Choosing moments to bound the energy of coumarin in the Hubbard model

The molecule is C₉H₆O₂, with the SMILES O=C1C=CC2=CC=CC=C2O1. Its 11 heavy atoms, numbered in that order, have one π orbital each, and the 12 bonds are 1–2–…–11, 2–11 and 5–10. The Hamiltonian is H = −t Σ hᵢⱼ + Σ εᵢnᵢ + U Σ nᵢ↑nᵢ↓, where hᵢⱼ = Σσ (c†ᵢσ cⱼσ + h.c.) hops along a bond. Here t = 1 and U = 4, so energies are in units of t. The site energy εᵢ is −1 on oxygen 1, −4 on oxygen 11, and 0 elsewhere.

E₀ is the lowest energy of this finite lattice model with 12 π electrons. Which of nine families of constraints raise a lower bound on it most cheaply?

Bounds are rounded outwards (lower ones down, upper ones up). Unless stated otherwise, gaps and percentages come from the printed numbers.

The Hückel levels are −4.502, −2.071, −1.795, −1.353, −0.929, −0.734, 0.383, 1.043, 1.135, 1.623 and 2.199, so 12 free electrons close a shell below a gap of 1.117, at a total of −22.77. With the interaction, the best determinant found, which breaks spin symmetry with |n↑ − n↓| up to 0.82, gives E₀ ≤ −10.200, and a Lanczos vector of spin 0 over 213,444 determinants gives E₀ ≤ −11.490. Their difference, 1.290, serves as the correlation energy.

A ground state makes the matrix ⟨A†B⟩ positive semidefinite for A, B in any list of operators, and has ⟨A†(Σnᵢ − 12)⟩ = 0, so the least ⟨H⟩ under these conditions is a lower bound. The first list has 1, cᵢσ, nᵢ, nᵢ↑nᵢ↓, cᵢ↑cᵢ↓, the spins Sᵢ and their adjoints. Averaging over spin rotations leaves 407 unknown moments, and the bound is −18.422. No state has the optimal moments found. They make atom 2 empty, single and double with probabilities p₀ = 0.000, p₁ = 1.000 and p₂ = 0.000, for which Cauchy–Schwarz limits √(⟨h₁₂⟩² + ⟨h₂₃⟩² + ⟨h₂,₁₁⟩²) to √(8p₁)(√p₀ + √p₂) = 0.00, yet they have √(1.684² + 0.930² + 0.493²) = 1.99.

At atom 2 the equations of motion are
  [c₂↑, H] = −c₁↑ − c₃↑ − c₁₁↑ + 4n₂↓c₂↑,
  [n₂↓c₂↑, H] = 4n₂↓c₂↑ − (n₂↓c₁↑ − S⁻₂c₁↓ + c†₁↓c₂↑c₂↓) − (n₂↓c₃↑ − S⁻₂c₃↓ + c†₃↓c₂↑c₂↓) − (n₂↓c₁₁↑ − S⁻₂c₁₁↓ + c†₁₁↓c₂↑c₂↓).
They suggest some of these nine candidates, each taken together with adjoints, spin-rotated images and i ↔ j:
- Hubbard operators: nᵢ↓cᵢ↑ on the 11 atoms
- hops: Σσ c†ᵢσ cⱼσ on the 12 bonds
- triplet pairs: cᵢ↑cⱼ↑ on the 12 bonds
- spin-dressed electrons: Sᶻᵢcⱼ↑ + S⁻ᵢcⱼ↓ on the 12 bonds
- pair-dressed holes: c†ⱼ↓cᵢ↑cᵢ↓ on the 12 bonds
- exchange operators: Sᵢ·Sⱼ on the 12 bonds
- assisted hops: Σσ (nᵢ,−σ − ½)c†ᵢσ cⱼσ on the 12 bonds
- two-site density matrices: ρ ⪰ 0 on the 12 bonds
- three-site density matrices: ρ ⪰ 0 on the 16 connected triples

Each round tries every candidate left. The table gives the share of the remaining gap that it closes, and in brackets the moments that it adds. Of those that close at least 2% and a third of the round's largest share, the best per added moment is kept. A row ends when its family is kept, and too large means over 3500 moments. Nothing tried in round 6 reaches 2%, so we stop there. Figures for sets whose bounds aren't printed use unrounded values.

candidate | round 1 | round 2 | round 3 | round 4 | round 5 | round 6
Hubbard operators | 87% (165) | 80% (129)
hops | 46% (372) | 32% (348) | <0.1% (348) | 0% (348) | 0.4% (252) | 1% (252)
triplet pairs | 0% (66) | 0.4% (66) | 0% (66) | 0% (66) | 0% (50) | 0% (50)
spin-dressed electrons | 0% (500) | 40% (464) | 55% (680)
pair-dressed holes | 51% (472) | 25% (448) | 9% (664) | 6% (1080) | 16% (904)
exchange operators | 0% (282) | 0% (282) | 0% (282) | 0% (282) | 0% (202) | 0% (202)
assisted hops | 46% (1044) | 33% (1008) | 0.2% (992) | <0.1% (992) | 0.2% (704) | too large
two-site density matrices | 37% (36)
three-site density matrices | 76% (1172) | 62% (1136) | 22% (1088) | 23% (912)

round | added | moments | largest block | seconds for the kept set | E₀ ≥ | gap/correlation energy
1 | two-site density matrices | 443 | 22 | 0.5 | −15.876 | 340%
2 | Hubbard operators | 572 | 22 | 0.6 | −12.376 | 69%
3 | spin-dressed electrons | 1252 | 46 | 2.0 | −11.891 | 31%
4 | three-site density matrices | 2164 | 46 | 7.4 | −11.798 | 24%
5 | pair-dressed holes | 3068 | 70 | 13 | −11.750 | 20%

The spin-dressed electrons work together with the two-site density matrices: they raise the bound by under 0.001 in round 1, but by 1.767 in round 2. Once the Hubbard operators are in, the gain from three-site density matrices falls from 2.706 to 0.191. Leaving one family out of the final set multiplies its gap by 1.00 (two-site density matrices), 2.8 (Hubbard operators), 1.95 (spin-dressed electrons), 1.46 (three-site density matrices) and 1.18 (pair-dressed holes).

Here are some uncertified moments of the optima found, beside the trial state's. Spin correlations are left out where the energy needn't fix them yet.

moment | round 1 | round 2 | round 5 | trial state
⟨n₁⟩ | 1.117 | 1.116 | 1.125 | 1.134
⟨n₂⟩ | 0.982 | 0.986 | 0.968 | 0.962
⟨n₃⟩ | 1.012 | 1.016 | 1.000 | 0.997
⟨n₄⟩ | 1.011 | 1.005 | 1.003 | 0.998
⟨n₅⟩ | 1.031 | 1.012 | 1.011 | 1.012
⟨n₁↑n₁↓⟩ | 0.151 | 0.146 | 0.160 | 0.172
⟨n₂↑n₂↓⟩ | 0.064 | 0.114 | 0.110 | 0.107
⟨n₃↑n₃↓⟩ | 0.072 | 0.096 | 0.100 | 0.101
⟨n₄↑n₄↓⟩ | 0.063 | 0.089 | 0.102 | 0.101
⟨n₅↑n₅↓⟩ | 0.062 | 0.119 | 0.131 | 0.138
⟨h₁₂⟩ | 1.272 | 1.239 | 1.269 | 1.340
⟨h₂₃⟩ | 1.349 | 0.930 | 0.789 | 0.698
⟨h₂,₁₁⟩ | 0.629 | 0.566 | 0.558 | 0.531
⟨h₃₄⟩ | 1.263 | 1.109 | 1.212 | 1.262
⟨h₄₅⟩ | 1.107 | 0.907 | 0.787 | 0.679
⟨S₁·S₂⟩ | – | – | −0.442 | −0.478
⟨S₂·S₃⟩ | – | – | −0.195 | −0.146
⟨S₂·S₁₁⟩ | – | – | −0.025 | −0.023
⟨S₃·S₄⟩ | – | – | −0.453 | −0.480

The mean occupations per one-electron orbital, each rounded on its own, are:

level | round 1 | round 2 | round 5 | trial state
−4.502 | 1.984 | 1.990 | 1.981 | 1.982
−2.071 | 1.994 | 1.905 | 1.869 | 1.858
−1.795 | 1.859 | 1.830 | 1.796 | 1.798
−1.353 | 1.913 | 1.758 | 1.758 | 1.751
−0.929 | 1.992 | 1.688 | 1.737 | 1.747
−0.734 | 1.952 | 1.459 | 1.568 | 1.588
0.383 | 0.260 | 0.575 | 0.466 | 0.429
1.043 | 0.014 | 0.297 | 0.273 | 0.255
1.135 | 0.015 | 0.251 | 0.248 | 0.256
1.623 | 0.011 | 0.155 | 0.178 | 0.194
2.199 | 0.006 | 0.093 | 0.126 | 0.141

With the multipliers checked in interval arithmetic, the families kept give −11.750 ≤ E₀ ≤ −11.490.